Two qubits with YY coupling, and one mode with bond coupling

With Pauli matrices X, Y, Z and an untruncated oscillator a, in units of a's quantum,
H = 0.5(Z₁ + Z₂) − 0.5Y₁Y₂ + a†a + 0.6Y₁Y₂(a + a†).
Bound the ground energy E from below, by sums of squares and by constraints on the ground state's moments.

Bounds are rounded outwards (lower ones down, upper ones up). Gaps and percentages come from the printed numbers, unless stated otherwise.

H is real and commutes with Z₁Z₂ and the relabelling (2 → 1, 1 → 2). A Ritz state with up to 8 quanta gives E ≤ −1.30013908, which is S ≈ 0.182 below the uncoupled level at −1.118. Dropping the square A†A with A = 0.6Y₁Y₂ + a leaves −0.36 + 0.5(Z₁ + Z₂) − 0.5Y₁Y₂, so E ≥ −1.4781, a gap of 0.98 S.

Any other squares A†A may be dropped too, if what remains acts on the qubits alone. Letting A combine a, a† and qubit operators of the same symmetry gives −1.3086, closing 95% of that gap. Further terms in A, the best pair first, with the runners-up in brackets:
X₁X₂a and X₁X₂a†: −1.3032, 98% closed (in their place, the pair with Y₁Y₂a would reach about −1.3032 and that with (Z₁a + Z₂a) −1.3086).

Pruned and rounded, such a certificate is H = R + Σ Qᵢⱼvᵢ†vⱼ, with Q positive semidefinite and given by its lower triangle:
v = (1, i(X₁Y₂ + Y₁X₂), Y₁Y₂, a, a†, X₁X₂a, X₁X₂a†),
Q = [0.12; −0.088, 0.095; −0.201, 0.25, 0.705; 0.088, 0.084, 0.385, 0.851; −0.088, 0.084, 0.215, 0.033, 0.079; 0.052, −0.055, −0.148, −0.049, −0.049, 0.035; −0.052, 0.055, 0.148, 0.049, 0.049, −0.033, 0.035].
Expanding reproduces H's terms with oscillators, here up to adjoints and relabelling:
Y₁Y₂a: 0.385 + 0.215 = 0.6
a†a: 0.851 + 0.079 + 0.035 + 0.035 = 1
a: 0.088 − 0.088 = 0
Z₁a: 0.055 − 0.055 = 0
X₁X₂a: 0.052 − 0.052 = 0
iX₁Y₂a: −0.084 + 0.084 = 0
Z₁Z₂a: 0.148 − 0.148 = 0
a²: 0.033 − 0.033 = 0
X₁X₂a²: 0.049 − 0.049 = 0
X₁X₂a†a: −2·0.049 + 2·0.049 = 0
What remains is R = −1.129 − 0.098(X₁X₂ + Y₁Y₂) − 0.19Z₁Z₂, whose lowest eigenvalue gives E ≥ −1.319. This short version closes 89% of the first gap.

Allowing every A that is linear in the oscillator is the same as minimizing ⟨H⟩ over moments of degree 2 with all ⟨A†A⟩ ≥ 0, and gives −1.30036. An eigenstate also has ⟨[H, O]⟩ = 0, which that optimum violates. Of the most violated cases, these four gain most, with shares from unrounded bounds:
[H, Y₁Y₂a²] = −1.2a − i(X₁Y₂a² + Y₁X₂a²) − 2Y₁Y₂a² has the mean 0.0071. Imposed alone, it closes 2.8% of what is left.
[H, X₁X₂a²] = 1.2Z₁Z₂a − 2X₁X₂a² + i(X₁Y₂a² + Y₁X₂a²) has the mean −0.0071. Imposed alone, it closes 2.8% of what is left.
[H, Z₁a] = 0.6iX₁Y₂ − Z₁a − iX₁Y₂a + 1.2i(X₁Y₂a² + X₁Y₂a†a) has the mean −0.0034. Imposed alone, it closes 2.1% of what is left.
[H, iX₁Y₂a] = 0.6Z₁ − Z₁a + X₁X₂a − Y₁Y₂a − iX₁Y₂a + 1.2(Z₁a² + Z₁a†a) has the mean −0.0038. Imposed alone, it closes under 1% of what is left.
A ground state has ⟨O†[H, O]⟩ ≥ 0 as well, since O cannot lower its energy. One case limits the fourth moment:
O = a²: ⟨1.2Y₁Y₂a†²a + 2a†²a²⟩ ≤ 0.

In the table O runs over the products whose commutator fits the degree, and ⟨Oᵢ†[H, Oⱼ]⟩ is a positive matrix.
constraints | moments | lower bound | gap/S | time
degree 2: squares | 21 | −1.30036 | 0.0012 | 10 ms
and [H, O] | 21 | −1.30026 | 6.6e-4 | 10 ms
and O†[H, O] | 21 | −1.30026 | 6.6e-4 | 30 ms
degree 4: squares alone | 50 | −1.30036 | 0.0012 | 30 ms
and O†[H, O] for O = a² | 50 | −1.3001454 | 3.5e-5 | 20 ms
and [H, O] | 50 | −1.3001433 | 2.3e-5 | 30 ms
and O†[H, O] | 50 | −1.30013910* | 1.1e-7 | 70 ms
*Proved, but the solver was too inaccurate to tell whether these constraints give more.
Squares of degree 4 alone gain nothing, as their quartic terms cannot cancel. The solver's residuals are bounded with the ground state's ‖aᵏψ‖ ≤ 0.6ᵏ, which follows from taking those powers for O. Maximizing ⟨H⟩ under the last row's constraints gives E ≤ −1.3001390 with no trial state.

With ⟨H⟩ held below the Ritz bound, the sixth row encloses these moments of the equal mixture of ground states:
moment | first row's optimum (uncertified) | proved
⟨Z₁⟩ | −0.748 | [−0.7480, −0.7479]
⟨Y₁Y₂⟩ | 0.597 | [0.5982, 0.5983]
⟨Y₁Y₂a⟩ | −0.343 | [−0.3419, −0.3418]
⟨a²⟩ | 0.206 | [0.2050, 0.2051]
⟨a†a⟩ | 0.158 | [0.1570, 0.1572]